Moment hierarchy for the spin-1/2 Heisenberg model on a 1/6-depleted honeycomb lattice, J = (−0.4, 1, 0.5, 0.4)

Spins 1/2 sit on an infinite honeycomb lattice with 1/6 of its sites removed. Its 2D cell has ten sites (A1 to A4, B1, B2, C1 to C4), and A3(1,0) is A3 shifted by (1,0) cells. Each cell's twelve bonds form four symmetry classes:
class 1, J₁ = −0.4: A1–B1, A2–B1, A3–B2, A4–B2 (making three-site paths)
class 2, J₂ = 1: C1–C2, C3–C4 (making dimers)
class 3, J₃ = 0.5: A1–A3(1,0), A2–A4(1,1) (making dimers)
class 4, J₄ = 0.4: A1–C1, A2–C3, A3–C2, A4–C4(0,−1) (making dimers)
H = Σ J Sᵢ·Sⱼ counts each bond once, with ħ = 1. Bound the ground-state energy per site, e.

Bounds and proved ranges are rounded outwards (lower ends down, upper ends up), and a tiny safety margin can shift even round values. Gaps and percentages come from the printed numbers.

Let c₁, c₂, c₃, c₄ be the means of ⟨S·S⟩ over each class. Then e = −0.16 c₁ + 0.2 c₂ + 0.1 c₃ + 0.16 c₄. Squares give a first bound. Their four-spin terms cancel by S×S = iS, and an unbonded pair is given its extreme S·S.
Let S be A1's spin, and L₁ the spin of B1, L₃ the spin of A3(1,0) and L₄ the spin of C1. For U = 1.4 S − 0.5 L₁ + 0.3 L₃ + 0.1 L₄ + iS×(L₁ − 0.6 L₃ − 0.1 L₄) and V = −0.7 + S·(L₁ − 0.6 L₃ − 0.1 L₄),
  0 ≤ U†·U + V² = 1.96 − 7.6 S·L₁ + 2.64 S·L₃ + 0.67 S·L₄ + L₁² − 1.2 L₁·L₃ − 0.25 L₁·L₄ + 0.36 L₃² + 0.15 L₃·L₄ + 0.0175 L₄².
On average S·L₁ = c₁, S·L₃ = c₃, S·L₄ = c₄, L₁² = 0.75, L₁·L₃ ≥ −0.75, L₁·L₄ ≥ −0.75, L₃² = 0.75, L₃·L₄ ≤ 0.25 and L₄² = 0.75, so −7.6 c₁ + 2.64 c₃ + 0.67 c₄ ≥ −4.118125.
Let S be C1's spin, and L₂ the spin of C2 and L₄ the spin of A1. For U = −1.7 S − 0.5 L₂ − 0.3 L₄ + iS×(L₂ + 0.6 L₄) and V = 0.8 + S·(L₂ + 0.6 L₄),
  0 ≤ U†·U + V² = 2.8075 + 4.7 S·L₂ + 3.3 S·L₄ + L₂² + 1.2 L₂·L₄ + 0.36 L₄².
On average S·L₂ = c₂, S·L₄ = c₄, L₂² = 0.75, L₂·L₄ ≤ 0.25 and L₄² = 0.75, so 4.7 c₂ + 3.3 c₄ ≥ −4.1275.
Multiplying by 2/95 and 2/47 and adding gives e ≥ −0.26234 + R, with the remainder R = 0.04443 c₃ + 0.00547 c₄ (rounded away from zero). Since c₃ ≥ −3/4 and c₄ ≥ −3/4, R ≥ −0.03743. So e ≥ −0.2998.

Any state bounds e from above. These repeat a unit along the given cell vectors, perhaps with commuting or disjoint gates on top, so that interval arithmetic can evaluate them on the infinite lattice.
optimized unit | repeated by | e ≤
ten unentangled spins | (1,0) (0,1) | −0.155 + 10⁻⁶
ten spins with 12 commuting gates exp(−iθSᶻSᶻ), one a bond, in local axes | (1,0) (0,1) | −0.2458
two 10-site clusters | (2,0) (0,1) | −0.2503
two 10-site clusters joined by two 4-site and two 3-site gates | (2,0) (0,1) | −0.2534

The matrix ⟨P†Q⟩ over any list of operators is positive semidefinite in every state. A ground state averaged over symmetries keeps its energy, so entries can be equated under translations and 4 point operations, and many vanish or coincide by spin symmetries and time reversal. Optimizing over the remaining entries, or moments, is a semidefinite program, whose dual certificate is verified in interval arithmetic. Lists are centred on A1, B1 and C1, with 1 included, and reach is the sum of an operator's sites' distances from the centre, in bonds. For example, with A1, B1, A3(1,0) as sites 0 to 2, the matrix's real part, summed over components, includes
P \ Q | S₀ | S₁ | S₂ | iS₀×S₁ | iS₀×S₂
S₀ | 3/4 | c₁ | c₃ | −c₁ | −c₃
S₁ | c₁ | 3/4 | ⟨S₁·S₂⟩ | c₁ | 0
S₂ | c₃ | ⟨S₁·S₂⟩ | 3/4 | 0 | c₃
iS₀×S₁ | −c₁ | c₁ | 0 | 3/8 − (1/2)c₁ | (1/2)⟨S₁·S₂⟩
iS₀×S₂ | −c₃ | 0 | c₃ | (1/2)⟨S₁·S₂⟩ | 3/8 − (1/2)c₃

rung | operators added (how many at each centre) | moments | e ≥ | relative gap to −0.2534 | uncertified c₁, c₂, c₃, c₄ | seconds
1 | Sᵢ to reach 1 (4+3+3) | 9 | −0.4651 | 84% | 0.75, −0.75, −0.75, −0.75 | <0.1
2 | Sᵢ to reach 6 (44+43+40) | 222 | −0.4651 | 84% | 0.75, −0.75, −0.75, −0.75 | <0.1
3 | Sᵢ·Sⱼ on bonds to reach 5 (12+12+10) | 275 | −0.3102 | 22% | 0.25, −0.64, −0.64, −0.49 | <0.1
4 | Sᵢ×Sⱼ on bonds to reach 7 (20+18+17) | 483 | −0.2608 | 2.9% | 0.21, −0.69, −0.59, −0.19 | 0.1
5 | rank-2 SᵢSⱼ on bonds to reach 5 (12+12+10) | 483 | −0.2608 | 2.9% | 0.21, −0.69, −0.59, −0.19 | 0.2
6 | products of spins two steps apart to reach 2 (21+15+12) | 747 | −0.2599 | 2.6% | 0.21, −0.69, −0.59, −0.19 | 0.4
7 | three-spin products to reach 3 (28+20+16) | 1324 | −0.2586 | 2.1% | 0.20, −0.69, −0.60, −0.18 | 1
8 | Sᵢ to reach 8 (75+73+69); Sᵢ×Sⱼ on bonds to reach 11 (46+44+41); products of spins two steps apart to reach 6 (66+63+57); three-spin products to reach 6 (52+52+40) | 4418 | −0.2579 | 1.8% | 0.20, −0.70, −0.60, −0.17 | 22
Rank 2 is the symmetric traceless part of the tensor product, and pairs two steps apart get all three products. Three-spin products live on connected triples, as Sᵢ(Sⱼ·Sₖ) and Sᵢ·(Sⱼ×Sₖ). The levels of a two-arm star require c₃ + c₄ ≥ −1, but rungs 1, 2 and 3 have −1.50, −1.50 and −1.13. Rung 4 has −0.78.

Starting from rung 7's −0.2586, each group of operators is either dropped or extended by one shell, and the extensions' gains were used to choose rung 8:
operators | e ≥ if dropped | next reach (how many) | moments | e ≥ if extended
Sᵢ | −0.2607 | 7 (58+57+53) | 1619 | −0.2586
Sᵢ·Sⱼ on bonds | −0.2586 | 7 (20+18+17) | 1420 | −0.2586
Sᵢ×Sⱼ on bonds | −0.2614 | 9 (31+28+27) | 1592 | −0.2584
rank-2 SᵢSⱼ on bonds | −0.2586 | 7 (20+18+17) | 1420 | −0.2586
products of spins two steps apart | −0.2591 | 4 (39+39+30) | 1645 | −0.2585
three-spin products | −0.2599 | 5 (32+28+20) | 1457 | −0.2586
Dropping Sᵢ×Sⱼ on bonds costs most, 0.0028 or 54% of that rung's gap. Adding Sᵢ·Sⱼ on bonds gained 0.1549 at first, but none of that is lost by dropping them now.

Rung 8 raises the −0.2998 worked out above to −0.2579, with a separate certificate that isn't printed. So −0.2579 ≤ e ≤ −0.2534, which is 0.0984 to 0.1029 below the unentangled state's −0.155. Quantum Monte Carlo on 960 sites at temperature 1/40 gives an uncertified −0.2541 ± 0.0001, 84% of the way from the lower bound to the upper. Minimizing and maximizing a mean under rung 7 and e ≤ −0.2534 bounds it too.
symmetry-averaged mean | rung 8, uncertified | best trial state | proved range
c₁ | 0.200 | 0.181 | 0.132 to 0.239
c₂ | −0.696 | −0.705 | −0.744 to −0.594
c₃ | −0.601 | −0.601 | not run
c₄ | −0.166 | −0.147 | −0.314 to −0.054
S·S on A1–A2 (2 steps) | 0.108 | not run | −0.063 to 0.221
S·S on A1–C2 (2 steps) | 0.127 | not run | 0.049 to 0.200
S·S on A1–C3 (3 steps) | −0.048 | not run | −0.183 to 0.084
S·S on A1–C1(1,0) (3 steps) | −0.121 | not run | not run
S·S on A1–C4 (4 steps) | 0.043 | not run | not run

At other values of the spin S, rung 7 and a state with commuting gates, its repeating unit and angles chosen afresh for each row, give these bounds, beside the rung's uncertified means, all divided by S²:
S | e/S² ≥ | e/S² ≤ | relative gap | c₁ | c₂ | c₃ | c₄ | S·S on A1–A2
1 | −0.8044 | −0.7532 | 6.8% | 0.91 | −1.72 | −1.48 | −1.04 | 0.73
3/2 | −0.7367 | −0.7042 | 4.6% | 0.94 | −1.45 | −1.28 | −1.05 | 0.82
2 | −0.7052 | −0.6816 | 3.5% | 0.96 | −1.33 | −1.20 | −1.04 | 0.87
5/2 | −0.6870 | −0.6685 | 2.8% | 0.97 | −1.26 | −1.15 | −1.04 | 0.89
3 | −0.6752 | −0.6600 | 2.3% | 0.97 | −1.21 | −1.12 | −1.03 | 0.91